Order of two Bloch levels at H in a body-centred cubic lattice with space group I4₁32

A particle in the infinite continuum has H = −∇² + V, with

V = C₁ − 4 C₂
C₁ = sin(x + y) + sin(x − y) + cyclic
C₂ = sin 2x sin 2y sin 2z

Lengths are in units of a/2π and energies of (2πħ/a)²/2m, for a cube of side a. Reciprocal vectors G = (h, j, l) have integer entries with h + j + l even, and |G|² = h² + j² + l².

At Bloch vector k = (1, 0, 0), sector A is even under (x, y, z) → (−y + π/2, x + 3π/2, z + π/2) and (x, −y, −z + π). Sector B is even under (−x, −y + π, z), and odd under (−x + π/2, −z + π/2, −y + π/2). Bound their lowest levels, E_A and E_B, and Δ = E_B − E_A. “+ cyclic” adds the two images, under x → y → z → x, of all the terms before it in its sum.

Bounds are rounded outwards (lower ones down, upper ones up). Percentages and bounds on Δ come from the printed numbers.

Term by term V ≥ −(1×6 + 4×1) = −10, and subdividing the cell proves V ≥ v = −5.24.

Sector A has symmetrized waves of kinetic energy 1, 3, 5, …, of which 16 are needed.

function | kinetic energy t | mean square
f₁ = sin x + cos y | 1 | 1
f₂ = cos x cos y sin z + sin x sin y cos z | 3 | 1/4
f₃ = cos 2x cos y − sin x cos 2y | 5 | 1/2
f₄ = sin 2x sin z + sin 2y cos z | 5 | 1/2
f₅ = sin x cos 2z − cos y cos 2z | 5 | 1/2
f₆ = cos 2x sin 2y cos z − sin 2x cos 2y sin z | 9 | 1/4
f₇ = cos 2x cos y cos 2z + sin x cos 2y cos 2z | 9 | 1/4
f₈ = sin 2x sin y sin 2z + cos x sin 2y sin 2z | 9 | 1/4
f₉ = sin 3x sin y cos z − cos x cos 3y sin z | 11 | 1/4
f₁₀ = cos 3x cos y sin z − sin x sin 3y cos z | 11 | 1/4
f₁₁ = cos x cos y sin 3z − sin x sin y cos 3z | 11 | 1/4
f₁₂ = cos 3x sin 2y sin 2z − sin 2x sin 3y sin 2z | 17 | 1/4
f₁₃ = cos 3x cos 3y sin z + sin 3x sin 3y cos z | 19 | 1/4
f₁₄ = sin 3x sin y cos 3z + cos x cos 3y sin 3z | 19 | 1/4
f₁₅ = cos 3x cos y sin 3z + sin x sin 3y cos 3z | 19 | 1/4
f₁₆ = cos 3x cos 3y sin 3z − sin 3x sin 3y cos 3z | 27 | 1/4

C₁f₁ = f₁ + 2 f₂ − f₃ + f₄
C₂f₁ = (1/2) f₈ − (1/2) f₁₂
Vf₁ = f₁ + 2 f₂ − f₃ + f₄ − 2 f₈ + 2 f₁₂
C₁f₂ = (1/2) f₁ + (1/2) f₃ + (1/2) f₄ + (1/2) f₅ − (1/2) f₆ − (1/2) f₇ + (1/2) f₈
C₂f₂ = (1/8) f₂ + (1/8) f₉ − (1/8) f₁₀ + (1/8) f₁₁ + (1/8) f₁₃ − (1/8) f₁₄ − (1/8) f₁₅ + (1/8) f₁₆
Vf₂ = 0.5 f₁ − 0.5 f₂ + 0.5 f₃ + 0.5 f₄ + 0.5 f₅ − 0.5 f₆ − 0.5 f₇ + 0.5 f₈ − 0.5 f₉ + 0.5 f₁₀ − 0.5 f₁₁ − 0.5 f₁₃ + 0.5 f₁₄ + 0.5 f₁₅ − 0.5 f₁₆

So f₁ has energy θ = 1 + 1 = 2, and squared couplings (after normalization) w₂ = 2²/4 = 1, w₃ = 1²/2 = 0.5, w₄ = 1²/2 = 0.5, w₈ = 2²/4 = 1 and w₁₂ = 2²/4 = 1. Orthogonal to f₁ and f₂, H ≥ t + v ≥ 5 − 5.24 = −0.24. So E = −0.95 is a lower bound if the Schur complement of H − E on f₁ and f₂ is nonnegative. Each other function lowers that by at most the product of its couplings over t + v − E, which leaves [[a, b], [b, c]], with
a = 2.95 − 1/0.71 − 1/4.71 − 1/12.71 ≥ 1.25
c = 0.8625 − 0.375/0.71 − 0.1875/4.71 − 0.1875/6.71 − 0.1875/14.71 − 0.0625/22.71 ≥ 0.251
|b| = |0.5 + 0.25/4.71| ≤ 0.554
As a > 0 and ac ≥ b², E_A ≥ −0.95. From above, f₁ + u f₂ has energy (2 + u + 0.625 u²)/(1 + 0.25 u²), and u = −1.6 gives E_A ≤ 1.22.

Sector B starts at t = 1, 3, 5, …, of which 16 are needed.

function | t | mean square
g₁ = sin y − cos z | 1 | 1
g₂ = cos x sin y sin z − sin x cos y cos z | 3 | 1/4
g₃ = cos 2x sin y + cos 2x cos z | 5 | 1/2
g₄ = sin x sin 2y − cos x sin 2z | 5 | 1/2
g₅ = cos 2y cos z + sin y cos 2z | 5 | 1/2
g₆ = cos 2x cos 2y cos z − cos 2x sin y cos 2z | 9 | 1/4
g₇ = sin 2x sin 2y sin z − sin 2x cos y sin 2z | 9 | 1/4
g₈ = cos x cos 2y sin 2z + sin x sin 2y cos 2z | 9 | 1/4
g₉ = cos 3x sin y sin z + sin 3x cos y cos z | 11 | 1/4
g₁₀ = cos x sin 3y sin z + sin x cos y cos 3z | 11 | 1/4
g₁₁ = sin x cos 3y cos z + cos x sin y sin 3z | 11 | 1/4
g₁₂ = sin 2x cos 3y sin 2z + sin 2x sin 2y sin 3z | 17 | 1/4
g₁₃ = cos 3x sin 3y sin z − sin 3x cos y cos 3z | 19 | 1/4
g₁₄ = sin 3x cos 3y cos z − cos 3x sin y sin 3z | 19 | 1/4
g₁₅ = cos x sin 3y sin 3z − sin x cos 3y cos 3z | 19 | 1/4
g₁₆ = cos 3x sin 3y sin 3z + sin 3x cos 3y cos 3z | 27 | 1/4

C₁g₁ = −g₁ + 2 g₂ + g₄ − g₅
C₂g₁ = −(1/2) g₇ − (1/2) g₁₂
Vg₁ = −g₁ + 2 g₂ + g₄ − g₅ + 2 g₇ + 2 g₁₂
C₁g₂ = (1/2) g₁ + (1/2) g₃ − (1/2) g₄ − (1/2) g₅ + (1/2) g₆ + (1/2) g₇ − (1/2) g₈
C₂g₂ = −(1/8) g₂ + (1/8) g₉ − (1/8) g₁₀ − (1/8) g₁₁ + (1/8) g₁₃ − (1/8) g₁₄ − (1/8) g₁₅ + (1/8) g₁₆
Vg₂ = 0.5 g₁ + 0.5 g₂ + 0.5 g₃ − 0.5 g₄ − 0.5 g₅ + 0.5 g₆ + 0.5 g₇ − 0.5 g₈ − 0.5 g₉ + 0.5 g₁₀ + 0.5 g₁₁ − 0.5 g₁₃ + 0.5 g₁₄ + 0.5 g₁₅ − 0.5 g₁₆

Here θ = 1 − 1 = 0, and w₂ = 2²/4 = 1, w₄ = 1²/2 = 0.5, w₅ = 1²/2 = 0.5, w₇ = 2²/4 = 1 and w₁₂ = 2²/4 = 1. Keeping g₁ and g₂, with E = −1.39 below 5 − 5.24:
a = 1.39 − 1/1.15 − 1/5.15 − 1/13.15 ≥ 0.25
c = 1.2225 − 0.375/1.15 − 0.1875/5.15 − 0.1875/7.15 − 0.1875/15.15 − 0.0625/23.15 ≥ 0.818
|b| = |0.5 − 0.25/5.15| ≤ 0.452
As a > 0 and ac ≥ b², E_B ≥ −1.39. From above, g₁ + u g₂ has energy (u + 0.875 u²)/(1 + 0.25 u²), and u = −0.53 gives E_B ≤ −0.26.

So far −2.61 ≤ Δ ≤ 0.69, which leaves the order open. Now let P project on a sector's n functions of least kinetic energy, listed above or not. Ritz's upper bound ignores the rest. Schur's lower bound keeps the couplings to them, but lowers V to −5.24 among them. Aronszajn's lowers W = V + 5.24 ≥ 0 to WP(PWP)⁻¹PW, and also bounds the second level, which Temple's inequality needs.

sector | n | Ritz (upper) | Schur | Aronszajn | Temple | (upper − best lower)/splitting | time
A | 1 | 2.00 | −2.51 | −2.32 | no bound | 342% | 5 ms
A | 5 | 0.94 | 0.39 | 0.46 | −2.06 | 38% | 4 ms
A | 12 | 0.746 | 0.659 | 0.663 | −0.092 | 6.6% | 5 ms
A | 30 | 0.6904 | 0.6810 | 0.6812 | 0.5393 | 0.73% | 8 ms
A | 74 | 0.682694 | 0.682618 | 0.682620 | 0.680292 | 0.0059% | 20 ms
A | 165 | 0.68262665 | 0.68262566 | 0.68262567 | 0.68257568 | 7.8×10⁻⁵% | 74 ms
B | 1 | 0.00 | −2.72 | −2.44 | no bound | 193% | 5 ms
B | 5 | −0.43 | −0.67 | −0.65 | −1.06 | 17% | 5 ms
B | 12 | −0.510 | −0.602 | −0.598 | −0.857 | 7.0% | 7 ms
B | 30 | −0.5763 | −0.5794 | −0.5793 | −0.5975 | 0.24% | 9 ms
B | 74 | −0.578792 | −0.578829 | −0.578829 | −0.579318 | 0.0029% | 19 ms
B | 165 | −0.57882521 | −0.57882554 | −0.57882554 | −0.57883230 | 2.6×10⁻⁵% | 66 ms

Hence −1.26145219 ≤ Δ ≤ −1.26145088, and B is lower. Among all the levels at this k (uncertified), E_A is shared by bands 4 to 6 and E_B is shared by bands 1 to 3.

First-order perturbation theory gives Δ = −2. Second order gives 2 − 1/2 − 1/4 − 1/8 − 1/16 ≈ 1.063 for A, which is provably too high, by about 30% of |Δ|. For B it gives 0 − 1/2 − 1/4 − 1/8 − 1/16 ≈ −0.938, which is provably too low, by about 28% of |Δ|.

Against E_B ≈ −0.5788, at n = 12 the Ritz value, −0.5108, is 0.0680 too high and the Schur bound, −0.6013, is 0.0225 too low. The omitted part of the state has mean kinetic energy 17 and mean potential −1.4 (uncertified), where the bound assumes −5.24. Giving every omitted function the least of their kinetic energies, 13, makes the Schur bound −0.6456, which multiplies its error by 3.0. Using the floor −10 instead makes the Schur bound −0.6602, which multiplies its error by 3.6.